Weighted cluster bounds for the periodic Anderson model on the honeycomb lattice at n = 15/8

Spin-½ electrons move on an infinite two-dimensional lattice with sites A and B in each cell. Each site i also has a second orbital, labelled i′. Each cell's bonds, with the far end's cell offset in brackets, are A–B, B–A(1,0), B–A(0,1). Each site has three bonds.

  H = −Σ_bonds t T_ij + Σ_sites [U₂ d_i′ − v T_ii′],

with T_ij = Σ_σ (c†_iσ c_jσ + h.c.), n_i = n_i↑ + n_i↓ and d_i = n_i↑ n_i↓. Here t = 1, U₂ = 8 and v = 0.75. There are n = 15/8 electrons per site, or 15/4 per cell, and e is the ground-state energy per site. How well do clusters of 2 to 4 sites, and stars, bound e from below?

Bounds are rounded outwards (lower ones down, upper ones up), and levels are rounded down unless marked “about”. Unless stated otherwise, gaps and percentages come from the printed numbers.

Single bonds. Sharing each site's terms equally among its bonds writes H as a sum of two-site operators h.
  3 per cell: h = −T_12 − 0.25(T_11′ + T_22′) + (8/3)(d_1′ + d_2′). With N = 0 to 8 electrons the lowest levels are 0, −0.5 − 0.25√5 ≥ −1.0591, −2.1165, −2.1556, −2.0860, −1.1546, −0.0542, 3.5 − (1/12)√109 ≥ 2.6299 and 16/3.
A bond holds N = 15/4 on average, and the cheapest mixture has N = 3 and 4, with weights 1/4 and 3/4, so e ≥ 3/2 × [1/4 × (−2.1556) + 3/4 × (−2.086)] = −3.1551.

Stars. Give each site its own terms, with μ = 0.3, and half of each of its bonds. Its neighbours then enter through a single orbital 2, with hopping ½√(Σt²).
  Σt² = 3 × 1², so h = −√0.75 T_12 − 0.75 T_11′ + 8 d_1′ − 0.3(n_1 + n_1′), with lowest levels 0, −1.3717, −2.6388, −2.6449, −2.1230, −0.9706 and 6.8 for N = 0 to 6.
So e ≥ [2 × (−2.6449) + 0.3 × 3.75]/2 = −2.0824.

Upper bounds come from trial states. Uncorrelated sites, filled at random so as to minimize just the on-site terms, have energy about −1.0773. A Hartree–Fock state in a tripled cell (local spins up to 0.42 per orbital, a net spin of 0.10 per site, orbital occupations that differ by up to 0.23 on equivalent sites) gives e ≤ −1.8561. Separate strips holding 5/6 of the bonds, in matrix-product states of bond dimension 50, give e ≤ −1.7809. A gap is the distance from a lower bound to −1.8561, relative to the energy −1.0773 + 1.8561 = 0.7788 gained over the uncorrelated sites.

Anderson's clusters. Averaging a ground state over the lattice's symmetries keeps its energy and gives equivalent terms equal means. All sites are equivalent. So if a cluster operator h has the same total coefficient, for each type of term, as one cell of H − μ Σ (n_i + n_i′), then 2e − 3.75μ = ⟨h⟩, which is at least the lowest level λ of h over all sectors of particle number and Sᶻ. Each bound has its own best μ, and a cluster's means refer to a mixture of the lowest states of h with the right density. The table gives the lower bound on e when each total is shared equally, and when the shares are optimized. Sites are named by position, so B10 is site B of cell (1,0).
row | sites | shape | bonds | largest sector | equal weights | optimized | gap | seconds
(a) | A00 B00 A01 | path | 2 | 400 | −2.5883 | −2.4196 | 72% | 0.7
(b) | A00 B00 A01 A10 | star | 3 | 4900 | −2.3671 | −2.0812 | 29% | 29

Number the sites as listed, from 1. Row (a) has bonds 12 23. In its certificate, at μ = 0.23, h is the sum over rows of the coefficient times the average of the operators.
operators | equal share | mean at equal shares (uncertified) | optimized coefficient, rounded
T_ii′, total −1.5:
  T_11′, T_33′ | 2/3 | 0.98 | 0
  T_22′ | 1/3 | 0.41 | −1.5
d_i′, total 16:
  d_1′, d_3′ | 2/3 | 0.004 | 0
  d_2′ | 1/3 | 0.003 | 16
n_i, total −0.46:
  n_1, n_3 | 2/3 | 1.21 | 0
  n_2 | 1/3 | 1.01 | −0.46
n_i′, total −0.46:
  n_1′, n_3′ | 2/3 | 0.64 | 0
  n_2′ | 1/3 | 0.91 | −0.46
The terms that leave no choice add −3(T_12 + T_23)/2.
With 0, 1, 2, … electrons the lowest levels are about 0.00, −2.92, −5.704, −5.704, −5.704, −5.704, −5.704, −5.704, −5.704, −5.701, −4.22, −1.52, 14.16. The proved minimum gives e ≥ [−5.7038 + 0.23 × 3.75]/2 ≥ −2.4207. A separate certificate, not shown, has less rounded coefficients, and its own minimum over all particle numbers gives −2.4196. Equal weights let ⟨T_11′⟩ exceed ⟨T_22′⟩ by 0.57, and the optimum brings both to about 0.75.

Reweighting (a) gains 0.1687, or 23% of its gap at equal weights. By the unrounded bounds of separate runs, reweighting only T_ii′ gives 61% of that gain, only n_i with n_i′ gives 18% and only d_i′ gives under 1%. Reweighting all but T_ii′ gives 19%, all but n_i with n_i′ gives 66% and all but d_i′ gives 77%.

The gap 0.5635 of (a) splits among the terms of H by the difference of their uncertified means:
term | coefficient per site | mean in the bound | in the best trial state | part of the gap
T_ii′ | −0.75 | 0.7486 | 0.6757 | 0.055
T_ij | −1.5 | 1.2580 | 0.9253 | 0.499
d_i′ | 8 | 0.0036 | 0.0048 | 0.010

Result: −2.0812 ≤ e ≤ −1.8561, a gap of 29%. The lower bound comes from row (b), by a separate certificate that is not shown.